Two-electron density-matrix bounds for cyclic CH₂OS with S–O at 2.5 Å, (8e, 8o)

The model geometry is Cs, with these bond lengths in Å: C–O 1.38; C–S 1.78; S–O 1.75; each C–H 1.09. Angle: H1–C–O 116°. Dihedral: H1–C–O–S −109°. From there S–O is set to 2.5 Å, with the other exactly given coordinates fixed. H is the Coulomb Hamiltonian of 8 electrons in the 8 natural orbitals of a ¹A′ CASSCF/def2-SVP solution, with 12 inner orbitals (9 a′, 3 a″) kept full. This finite model is defined by its integrals in double precision, and its lower bounds say nothing about the continuum.

Orbitals (Cs labels; main atomic weights):
1 (a′): σ(C–O, C–H); H 1s 36%, C 2s 31%, C 2p 22%
2 (a″): σ(C–H); C 2p 54%, H 1s 44%
3 (a′): σ(C–O); O 2p 56%, C 2p 35%
4 (a′): mixed; O 2p 50%, S 3p 48%
5 (a′): σ*(S–O); S 3p 53%, O 2p 46%
6 (a′): σ*(C–O); C 2s 30%, C 2p 25%, O 2p 22%
7 (a′): σ*(C–O, C–H); H 1s 41%, C 2p 36%
8 (a″): σ*(C–H); H 1s 53%, C 2p 37%

The determinant Φ with occupations |22220000⟩ lies at −510.9802 hartree. E is H's lowest singlet eigenvalue, in millihartree (mEh) from there, and −E will be called the correlation energy. How closely does each positivity condition bound E, and what does it forbid?

Energy bounds are rounded outwards (lower ones down, upper ones up). The gaps and percentages that follow come from the printed numbers, and are rounded down where marked ≥.

⟨H⟩ is linear in the one- and two-electron density matrices (the moments), so its minimum under conditions that every state obeys is a lower bound, here certified in interval arithmetic. The minimizing moments are called the optimum. With annihilators a, occupations n = a†a and their total N, ⟨B†B⟩ ≥ 0 for any linear combination B of monomials aa (D), a†a† (Q) or a†a (G). For aaa (T1) or a†aa (T2), the three-electron terms cancel in ⟨B†B + BB†⟩ ≥ 0. The moments are spin-invariant, and obey the sum rules ⟨X(N − 8)⟩ = ⟨XS_z⟩ = 0 for X = 1 or a†a. So the 8 electrons form 10 singlet and 18 triplet pairs, as do the 8 holes. The 616 distinct moments fill blocks of these sizes.
operators | A′ | A″
D, Q, spin 0 | 24 | 12
D, Q, spin 1 | 16 | 12
G, spin 0 | 40 | 24
G, spin 1 | 40 | 24
T1, spin 1/2 | 94 | 74
T1, spin 3/2 | 26 | 30
T2, spin 1/2 | 288 | 224
T2, spin 3/2 | 120 | 104

H couples Φ by V = 201 mEh to a function with occupations |22202000⟩ that lies Δ = 191 above it, so those two alone reach about Δ/2 − √(V² + Δ²/4) = −127. Full CI (924 ¹A′ functions) gives a state Ψ with the leading weights |22220000⟩ 0.710, |22202000⟩ 0.257, |22020200⟩ 0.0036, |20220002⟩ 0.0029, |11220011⟩ 0.0028, |22111100⟩ 0.0022 and occupations 1.982, 1.979, 1.975, 1.466, 0.534, 0.026, 0.019, 0.019. Ψ proves E ≤ −192.225 and is numerically exact, so a lower bound's gap to that is its own slack. Among cheaper upper bounds, CISD (87 functions) gives −173.0, CISDT (299 functions) gives −173.7 and CISDTQ (625 functions) gives −191.79.

In the ladder, Pauli caps each spin orbital at one electron. An eigenvalue is the least value of a condition's mean square over B with coefficients of norm 1, and the last column has those below −10⁻⁵ of the next two conditions, at each optimum.
conditions | E ≥ | gap | gap over −E | seconds | eigenvalues
D | −4189 | 3996.775 | 2079% | 0.1 | Q −3.0, G −12
D+Pauli | −3308 | 3115.775 | 1621% | 0.09 | Q −1.0, G −5.9
DQ | −601 | 408.775 | 213% | 0.09 | G −1.2, T1 −0.45
DG | −205.94 | 13.715 | 7.1% | 0.2 | Q −0.071, T1 −0.069
DQG | −201.75 | 9.525 | 5.0% | 0.2 | T1 −0.0070, T2 −0.010
DQG+T1 | −195.14 | 2.915 | 1.5% | 0.5 | T2 −0.0031
DQG+T2 | −192.505 | 0.280 | 0.15% | 3.5 | T1 −0.00006
DQG+T1+T2 | −192.496 | 0.271 | 0.14% | 4.2 | –

D alone lets orbital 1 [σ(C–O, C–H)] hold 3.78 electrons, and Pauli closes 22% of the D gap.

The D+Pauli optimum violates Q, for example on orbital 2 [σ(C–H)]. For B = a†₂↑a†₂↓, B†B = (1−n₂↑)(1−n₂↓) = 1 − n₂↑ − n₂↓ + n₂↑n₂↓ has the mean 0.006 in Ψ, but −0.951 in that optimum. In all, Q closes 87% of the D+Pauli gap. Imposing this inequality alone gives E ≥ −3019, or 11% of the gain from Q.

The DQ optimum violates G, for example on orbitals 2 [σ(C–H)], 4 [mixed], 5 [σ*(S–O)] and 8 [σ*(C–H)]. Take B₁ = a†₅↑a₂↓ and B₂ = a†₄↑a₈↓.
rounded mean of | Ψ | DQ
B₁†B₁ = n₂↓(1−n₅↑) = n₂↓ − n₂↓n₅↑ | 0.725 | 0.407
B₂†B₂ = (1−n₄↑)n₈↓ = n₈↓ − n₄↑n₈↓ | 0.003 | −0.011
B₁†B₂ = a†₂↓a₅↑a†₄↑a₈↓ = a†₂↓a†₄↑a₈↓a₅↑ | 0.003 | 0.203
The last column's −0.011 for B₂ is already impossible, and the cross term makes it worse. For B = B₁ − 2B₂, ⟨B†B⟩ = 0.407 − 4×0.011 − 4×0.203 = −0.449, against 0.725 in Ψ. In all, G closes 98% of the DQ gap. Imposing this 2×2 block alone gains next to nothing. All of G on these 4 orbitals gives E ≥ −541, or 15% of the gain from G.

The DG optimum violates Q, for example on orbitals 3 [σ(C–O)], 4 [mixed] and 5 [σ*(S–O)]. Take B₁ = a†₅↑a†₅↓, B₂ = a†₄↑a†₄↓ and B₃ = a†₃↑a†₃↓.
rounded mean of | Ψ | DG
B₁†B₁ = (1−n₅↑)(1−n₅↓) = 1 − n₅↑ − n₅↓ + n₅↑n₅↓ | 0.731 | 0.728
B₂†B₂ = (1−n₄↑)(1−n₄↓) = 1 − n₄↑ − n₄↓ + n₄↑n₄↓ | 0.265 | 0.263
B₃†B₃ = (1−n₃↑)(1−n₃↓) = 1 − n₃↑ − n₃↓ + n₃↑n₃↓ | 0.009 | 0.010
B₁†B₂ = a₅↓a₅↑a†₄↑a†₄↓ = a†₄↑a†₄↓a₅↓a₅↑ | −0.440 | −0.438
B₁†B₃ = a₅↓a₅↑a†₃↑a†₃↓ = a†₃↑a†₃↓a₅↓a₅↑ | −0.004 | −0.057
B₂†B₃ = a₄↓a₄↑a†₃↑a†₃↓ = a†₃↑a†₃↓a₄↓a₄↑ | 0.003 | −0.016
For B = B₁ + 2B₂ + 2B₃, the last column gives ⟨B†B⟩ = 0.728 + 4×0.263 + 4×0.010 − 4×0.438 − 4×0.057 − 8×0.016 = −0.288, against 0.075 in Ψ. In all, Q closes 31% of the DG gap. Imposing this 3×3 block alone gives E ≥ −205.09, or 20% of the gain from Q. All of Q on these 3 orbitals gives E ≥ −204.53, or 34% of that gain.

The DQG optimum violates T1, for example on orbitals 3 [σ(C–O)], 4 [mixed] and 5 [σ*(S–O)]. For B = a₅↓a₄↑a₃↑ (braces are anticommutators), {B†, B} = n₃↑n₄↑n₅↓ + (1−n₃↑)(1−n₄↑)(1−n₅↓) = 1 − n₃↑ − n₄↑ − n₅↓ + n₃↑n₄↑ + n₃↑n₅↓ + n₄↑n₅↓ has the mean 0.0005 in Ψ, but −0.0016 in that optimum. In all, T1 closes 69% of the DQG gap. Imposing this inequality alone gives E ≥ −201.66, or 1.4% of the gain from T1. All of T1 on these 3 orbitals gives E ≥ −201.60, or 2.3% of that gain.

The DQG optimum violates T2, for example on orbitals 3 [σ(C–O)], 4 [mixed], 5 [σ*(S–O)] and 6 [σ*(C–O)]. Take B₁ = a†₃↓a₄↓a₄↑ and B₂ = a†₆↓a₅↓a₄↑.
rounded mean of | Ψ | DQG
{B₁†, B₁} = (1−n₃↓)n₄↑n₄↓ + n₃↓(1−n₄↑)(1−n₄↓) = n₃↓ − n₃↓n₄↑ − n₃↓n₄↓ + n₄↑n₄↓ | 0.2696 | 0.2644
{B₂†, B₂} = n₄↑n₅↓(1−n₆↓) + (1−n₄↑)(1−n₅↓)n₆↓ | 0.0020 | 0.0009
{B₁†, B₂} = [n₄↑ + (1−n₄↑)]a†₄↓a†₆↓a₅↓a₃↓ = a†₄↓a†₆↓a₅↓a₃↓ | 0.0158 | 0.0260
In the last column the cross term's size exceeds the Cauchy–Schwarz limit √(0.2644×0.0009) = 0.0154. For B = B₁ − 7B₂, ⟨B†B + BB†⟩ = 0.2644 + 49×0.0009 − 14×0.0260 = −0.0555, against 0.1464 in Ψ. In all, T2 closes 97% of the DQG gap. Imposing this 2×2 block alone gives E ≥ −201.69, or 0.6% of the gain from T2. All of T2 on these 4 orbitals gives E ≥ −200.92, or 9.0% of that gain.

T2 closes 91% of the DQG+T1 gap. Its eigenvalue −0.0031 at that optimum belongs to B = 0.64 a†₄↓a₅↓a₄↑ − 0.33 n₄↑a₅↑ + 0.32 n₄↓a₅↑ − 0.21 n₅↓a₅↑ − 0.20 a†₁↑a₅↑a₄↑ + …

The optima's moments, here and above, are uncertified. In this selection, n with no arrow counts both spins, and S is an orbital's spin.
rounded mean of | Ψ | DQG+T1+T2 | DQG+T1 | DQG | DQ
n₁ | 1.982 | 1.982 | 1.981 | 1.978 | 1.741
n₂ | 1.979 | 1.979 | 1.976 | 1.976 | 1.746
n₃ | 1.975 | 1.975 | 1.972 | 1.971 | 1.615
n₄ | 1.466 | 1.466 | 1.472 | 1.473 | 1.049
n₅ | 0.534 | 0.534 | 0.532 | 0.529 | 0.960
n₆ | 0.026 | 0.026 | 0.027 | 0.029 | 0.367
n₇ | 0.019 | 0.019 | 0.020 | 0.023 | 0.272
n₈ | 0.019 | 0.019 | 0.020 | 0.022 | 0.250
a†₅↑a†₅↓a₄↓a₄↑ | −0.440 | −0.440 | −0.438 | −0.439 | −0.080
a†₆↑a†₆↓a₃↓a₃↑ | −0.072 | −0.072 | −0.073 | −0.072 | −0.114
a†₈↑a†₈↓a₂↓a₂↑ | −0.064 | −0.064 | −0.068 | −0.069 | −0.197
S₁·S₂ | −0.005 | −0.005 | −0.004 | −0.003 | 0.014

So −192.496 ≤ E ≤ −192.225. CISD provably holds at least 173.0/201.75 ≥ 85.7% of the correlation energy by DQG, and 173.0/192.496 ≥ 89.8% by DQG+T1+T2.